Two protons and three neutrons in the 0h11/2 shell with J = 0 and J = 1 pairing: bounds on the lowest I = 1/2, T = 1/2 level

Two protons and three neutrons occupy one j = 11/2 orbit, a finite basis of 24 states. In MeV,
H = −n₀ − n₁,
where n_J counts the pairs of angular momentum J = 0, …, 11 (isospin 1 for even J, 0 for odd). Bound E, the lowest of the seven levels with total spin I = 1/2 and isospin T = 1/2.

Bounds are rounded outwards (lower ones down, upper ones up), and the certificate's collected terms down. Gaps and percentages come from the printed numbers.

⟨H⟩ depends only on the mean n_J ≥ 0, so minimizing it under any conditions that every state obeys bounds E from below. There are 5·4/2 = 10 pairs, so E ≥ 10·(−1) = −10. Written as a sum over pairs, T² fixes Y = n₀ + n₂ + n₄ + n₆ + n₈ + n₁₀ at T(T + 1)/2 + 3·5·3/8 = 6. Likewise I² fixes X = 2 n₁ + 6 n₂ + 12 n₃ + 20 n₄ + 30 n₅ + 42 n₆ + 56 n₇ + 72 n₈ + 90 n₉ + 110 n₁₀ + 132 n₁₁ at I(I + 1) + 5·3·j(j + 1) = 3/4 + 2145/4 = 537. These sum rules give −5.92, at n₀ ≈ 5.92, n₁₀ ≈ 0.0818 and n₁₁ = 4.

The square of the rank-k multipole operator (k = 2, …, 11) can't be negative. Recoupled into pairs, it is G_k = 5 + 2 Σ R_k(J) n_J ≥ 0, with R_k(J) = −12(−1)^J{11/2 11/2 J; 11/2 11/2 k} (a 6j symbol). The isovector one (k ≥ 1) is G′_k = 15 + 2 (Σ_(J even) − 3 Σ_(J odd)) R_k(J) n_J ≥ 0. The SO(5) quasi-spin Casimir gives n₀ = [(5 − v)(25 − v)/4 + t(t + 1) − 3/4]/12 at seniority v and reduced isospin t. State counting allows (v, t) = (3, 1/2) and (5, 1/2), with n₀ = 11/12 and 0, so n₀ ≤ 11/12.

Of these 22 inequalities the minimum violates eight. Each step imposes the violated one that raises the bound most. Only the closest runners-up are named, and bounds come from the unrounded minima.
1. G₅ = 5 − (14586 n₀ + 8466 n₁ − 102 n₂ − 5950 n₃ − 5695 n₄ − 307 n₅ + 4953 n₆ + 4269 n₇ − 2445 n₈ − 5625 n₉ + 4851 n₁₀ − 1089 n₁₁)/7293 is −6.3 there. Imposing G₅ ≥ 0 gives E ≥ −4.19, at n₀ ≈ 2.08, n₁ ≈ 2.10, n₈ ≈ 3.92 and n₁₁ ≈ 1.90. In its place, G₃ (which was −4.0) would give −4.69, n₀ ≤ 11/12 would give −4.92 and G₇ (which was −6.8) would give −5.23.
2. G₇ = 5 − (461890 n₀ + 100130 n₁ − 204782 n₂ − 132430 n₃ + 127585 n₄ + 135185 n₅ − 114855 n₆ − 107031 n₇ + 182055 n₈ − 102985 n₉ + 27775 n₁₀ − 3025 n₁₁)/230945 is −3.14 there. Imposing G₇ ≥ 0 gives E ≥ −3.98, at n₀ ≈ 0.1064, n₁ ≈ 3.866, n₈ ≈ 3.599, n₁₀ ≈ 2.295 and n₁₁ ≈ 0.1343. In its place, G₃ (which was −1.7) would give −3.98, n₀ ≤ 11/12 would give −4.06 and G′₂ (which was −3.3) would give −4.17.
3. G₃ = 5 − (6006 n₀ + 4998 n₁ + 3198 n₂ + 1006 n₃ − 1058 n₄ − 2450 n₅ − 2730 n₆ − 1722 n₇ + 294 n₈ + 2358 n₉ + 2574 n₁₀ − 2178 n₁₁)/3003 is −3.87 there. Imposing G₃ ≥ 0 gives E ≥ −3.59, at n₀ ≈ 0.982, n₁ ≈ 2.61, n₆ ≈ 1.25, n₈ ≈ 3.13, n₁₀ ≈ 0.632 and n₁₁ ≈ 1.39. In its place, G′₁₁ (which was −4.8) would give −3.83.
4. G′₂ = 15 + (10010 n₀ − 27510 n₁ + 7562 n₂ − 15990 n₃ + 2690 n₄ + 210 n₅ − 2590 n₆ + 13314 n₇ − 5110 n₈ + 12090 n₉ − 550 n₁₀ − 18150 n₁₁)/5005 is −6.33 there. Imposing G′₂ ≥ 0 gives E ≥ −3.50, at n₀ ≈ 1.52, n₁ ≈ 1.98, n₆ ≈ 1.48, n₈ ≈ 2.65, n₉ ≈ 0.609, n₁₀ ≈ 0.353 and n₁₁ ≈ 1.41. In its place, n₀ ≤ 11/12 would give −3.57.
5. Imposing n₀ ≤ 11/12 gives E ≥ −3.22, at n₀ = 11/12, n₁ ≈ 2.30, n₆ ≈ 0.792, n₇ ≈ 0.936, n₈ ≈ 3.33, n₁₀ ≈ 0.965 and n₁₁ ≈ 0.766.
Now all 22 hold, and G₇ is no longer tight. For a certificate, subtract the conditions with rounded multipliers, collect terms, and give all 10 pairs the lowest coefficient:
H ≥ H − 0.06996 G₅ − 0.1476 G₃ − 0.05401 G′₂ − 0.4672 (11/12 − n₀) − 0.1776 (Y − 6) − 0.003497 (X − 537)
≥ 0.6172 − 0.3833 n₀ − 0.3833 n₁ − 0.1240 n₂ + 0.1229 n₃ − 0.3833 n₄ − 0.2306 n₅ − 0.3832 n₆ − 0.3832 n₇ − 0.3833 n₈ − 0.3833 n₉ − 0.3833 n₁₀ − 0.3833 n₁₁
≥ 0.6172 − 10·0.3833 ≥ −3.22.
Leaving out one group at a time, the linear program falls to −3.57 without the G′_k, to −3.51 without the odd-rank G_k and to −3.50 without seniority, and can spare the even-rank G_k.

Trial states in this sector bound E from above. One of greatest G₂, with n_J ≈ 0.21, 0.31, 1.24, 0.40, 1.09, 0.74, 2.34, 0.45, 0.91, 0.21, 0.21, 1.89, gives E ≤ −0.52. The best I = 1/2, T = 1/2 vector in 783 determinants (0.1 s), with n_J ≈ 0.79, 0.37, 0.37, 0.06, 0.89, 1.49, 2.21, 0.42, 0.80, 0.61, 0.94, 1.06, gives E ≤ −1.16. The best vector's excess of 2.06 MeV over −3.22 comes from the certificate's terms (multiplier times value in the unrounded state), led by 0.1476·5.57 for G₃ (40%), 0.05401·12.1 for G′₂ (32%), 0.1527·1.49 for n₅ (11%), 0.06996·2.32 for G₅ (8%) and 0.2593·0.365 for n₂ (5%).

For O of the form a†a†a† (T1) or a†a†a (T2), the three-body terms of O†O + OO† ≥ 0 cancel, which leaves 61 matrix conditions on the n_J, of size ≤ 12. Another minimum of the linear program violates 26, above all T2 at rank 7/2 and isospin 1/2. That one implies −15 n₀ − 58 n₁ + 54 n₂ + 14 n₃ + 33 n₄ + 67 n₅ − 3 n₆ + 23 n₇ + 25 n₈ + 68 n₉ − n₁₀ − 6 n₁₁ ≥ 0, where step 5 has −50, and this cut alone gives −3.12. With all 61, a minimum (uncertified) has n_J ≈ 0.92, 1.78, 0.31, 0.00, 0.60, 0.00, 1.51, 0.22, 1.82, 1.04, 0.84, 0.96.
conditions | E ≥ | gap | time
sum rules | −5.92 | 517% | <1 ms
linear program | −3.22 | 224% | 3 ms
+ T1 | −3.22 | 224% | 30 ms
+ T2 | −2.70 | 167% | 0.1 s
Gaps to the upper bound are shares of the 0.92 MeV of binding below −0.24, the mean energy of all T = 1/2 states. So −2.70 ≤ E ≤ −1.16 MeV, with the lower bound from the T2 row, whose own certificate isn't printed.

Nearby spins have these numbers of levels, two lower bounds and upper bound.
I | levels | linear program | + T1, T2 | E ≤
1/2 | 7 | −3.22 | −2.70 | −1.16
3/2 | 14 | −3.33 | −2.77 | −1.46
5/2 | 20 | −3.31 | −2.76 | −1.46
7/2 | 26 | −3.28 | −2.73 | −2.01
9/2 | 30 | −3.25 | −2.70 | −2.09
11/2 | 34 | −3.38 | −2.88 | −2.32
13/2 | 35 | −3.17 | −2.62 | −1.99
15/2 | 36 | −3.12 | −2.57 | −1.85
The lowest T = 1/2 level lies at or below −2.32. Run on all 24 possible spins, listed or not, the linear program leaves I ≤ 31/2 for it, the least bound among the rest being −1.78 at I = 33/2. Adding T1 and T2 leaves I ≤ 21/2, the least bound among the rest being −2.30 at I = 23/2.